Bose–Hubbard model on the square brush at filling 1/3

Each site of the infinite square brush (a square lattice of A sites, each with one B site hanging from it) holds any number of bosons, n = b†b. An A site (1/2 of all) has 4 square bonds and 1 pendant bond, and a B site has 1 pendant bond.
H = −Σ_square K_ij − Σ_pendant K_ij + Σ u_i, with K_ij = b_i†b_j + h.c. and u = 15n(n − 1).
Bound e, the lowest energy per site at mean density ⟨n⟩ = 1/3.

Bounds and percentage ranges are rounded outwards (lower ends down, upper ends up). Gaps and other percentages come from the printed numbers.

Anderson's bound writes H as a sum of overlapping cluster Hamiltonians h, each at least its lowest level. A chemical potential handles the density: replacing u by v = u + 2.2n shifts e by 11/15. Each h conserves N = Σ n, so small N can be diagonalized (levels at or near the minimum are rounded down, to certified floors). For the tail of large N, h is bounded by a sum of one-site floors, since ±K_ij ≤ n_i + n_j.
A square bond has h = −K₁₂ + 0.2(v₁ + v₂). On |1, 1⟩, |2, 0⟩ (symmetrized) it is [0.88, −2; −2, 6.88]. For N = 0…2 the lowest levels are 0, −0.5601, 0.274. For whole n the floor is 3n² − 3.56n ≥ 5n − 5.56 on each end, so h ≥ 5N − 11.12, which is at least 3.88 from N = 3 on.
A pendant bond, from A to B, has h = −K₁₂ + 0.2v₁ + v₂. On |0, 2⟩, |1, 1⟩, |2, 0⟩ it is [34.4, −√2, 0; −√2, 2.64, −√2; 0, −√2, 6.88]. For N = 0…2 the lowest levels are 0, −0.0121, 2.155. For whole n the floor is 3n² − 3.56n ≥ 2n − 2.56 on A and 15n² − 13.8n ≥ 2n − 0.8 on B, so h ≥ 2N − 3.36, which is at least 0.64 from N = 2 on.
So e ≥ −11/15 − 0.5601 + 1/2 × (−0.0121) ≥ −1.300.

For the star of bonds around an A site, let h be 0.56u + 0.7n at the centre, plus the mean of 0.44u + 0.49n − 2K over its 4 square neighbours, plus u + 1.19n − K for its pendant neighbour. For N = 0…6 the lowest levels are 0, −0.836, −1.068, −1.0672, −0.848, −0.276, 1.33. For whole n the floor is 8.4n² − 10.7n ≥ 2.8n − 5.1 on the centre, 1.65n² − 2.0275n ≥ 2.8n − 3.1775 on each of 4 tips and 15n² − 14.81n ≥ 2.8n − 2.61 on one tip, so h ≥ 2.8N − 20.42, which is at least −0.82 from N = 7 on. The stars add up to H with u replaced by u + 1.19n, so e ≥ −119/300 + 1/2 × (−1.068) ≥ −0.931.

Trial states bound e from above. The best Gutzwiller product of one-site states that was found has probabilities P(0), P(1), … ≈ 0.539, 0.455, 0.006, <0.001, … with |⟨b⟩| = 0.57 on A, and 0.800, 0.200, <0.001, … with |⟨b⟩| = 0.41 on B. From its unrounded amplitudes, on-site energy 0.087 and hopping −0.875 give e ≤ −0.788. Products of clusters of 2 sites, holding all the pendant bonds, give −0.805. Those of 4 sites, holding 1/4 of the square bonds and all the pendant bonds, give −0.814.

In the table, a cluster's bonds first have equal weights within a class, each with its share of its ends. Then each u, n and bond gets its own weight. The chemical potential is optimized for every entry. Sectors up to the listed N (lower for a row's smaller clusters) are certified one by one, on symmetric states, which hold the lowest level by Perron–Frobenius. A double star is a bond and every bond that touches it. An asterisk means that the tail's floor is reached, so a higher N could do better. Gaps from the reweighted bounds to −0.814 are relative to T = 0.894, the size of the hopping energy in the cluster product.
clusters | sites | N ≤ | states in the largest sector | e ≥ (equal) | e ≥ (reweighted) | gap | seconds
bonds | 2, 2 | 24 | 25 | −1.299 | −1.289 | 53% | 0.2
4-rings + pendant bonds | 4, 2 | 12 | 72 | −1.075 | −1.054* | 27% | 0.3
stars | 6 | 9 | 233 | −0.931 | −0.931 | 13% | 0.2
two 4-rings on one bond + pendant bonds | 6, 2 | 18 | 8536 | −1.027 | −0.986* | 19% | 3
double stars | 10, 6 | 14 | 37649 | −0.923 | −0.900 | 9.6% | 14

Once averaged over the lattice's symmetries, a state has the same ⟨n⟩, ⟨u⟩ and ⟨K⟩ throughout each class, and reweighting exploits that. The optimum of the equally weighted double stars has these uncertified averages (leaving out a cluster whose bonds' best weights are nearly 0, where any missing share lies):
part | averages | its best share of the class's u or K
α: 2 A sites of degree 5 | ⟨n⟩ = 0.49, ⟨u⟩ = 0.13 | 0.70
β: 6 A sites of degree 1 | ⟨n⟩ = 0.45, ⟨u⟩ = 0.15 | 0.29
γ: 2 B sites of degree 1 | ⟨n⟩ = 0.16, ⟨u⟩ = 0.002 | 0.99
1 square bond α–α | ⟨K⟩ = 0.55 | 0.31
6 square bonds α–β | ⟨K⟩ = 0.73 | 0.68
2 pendant bonds α–γ | ⟨K⟩ = 0.52 | 0.99
After reweighting, ⟨u⟩ = 0.15 on A sites, ⟨u⟩ = 0.002 on B sites, ⟨K⟩ = 0.71 on square bonds and ⟨K⟩ = 0.53 on pendant bonds. Leaving the weights of n, of u or of the bonds unoptimized gives −0.911, −0.910 or −0.919. With all weights free, also making equivalent sites agree on every P(n) up to n = 4 adds nothing visible. Thus −0.900 ≤ e ≤ −0.814, and the Gutzwiller bound is too high by 2.9% to 13% of T.

With the hopping scaled by s, using reweighted stars:
s | e ≥ | Gutzwiller e ≤ | its largest |⟨b⟩|
1/4 | −0.217 | −0.180 | 0.51
1/2 | −0.445 | −0.372 | 0.53
3/4 | −0.683 | −0.574 | 0.55
5/4 | −1.188 | −1.012 | 0.58
3/2 | −1.454 | −1.246 | 0.60
2 | −2.010 | −1.744 | 0.63
As e is concave in s, the true hopping energy at s = 1 is at least (−2.01 + 0.814)/1 = −1.196 and at most (−0.814 + 0.217)/0.75 = −0.796.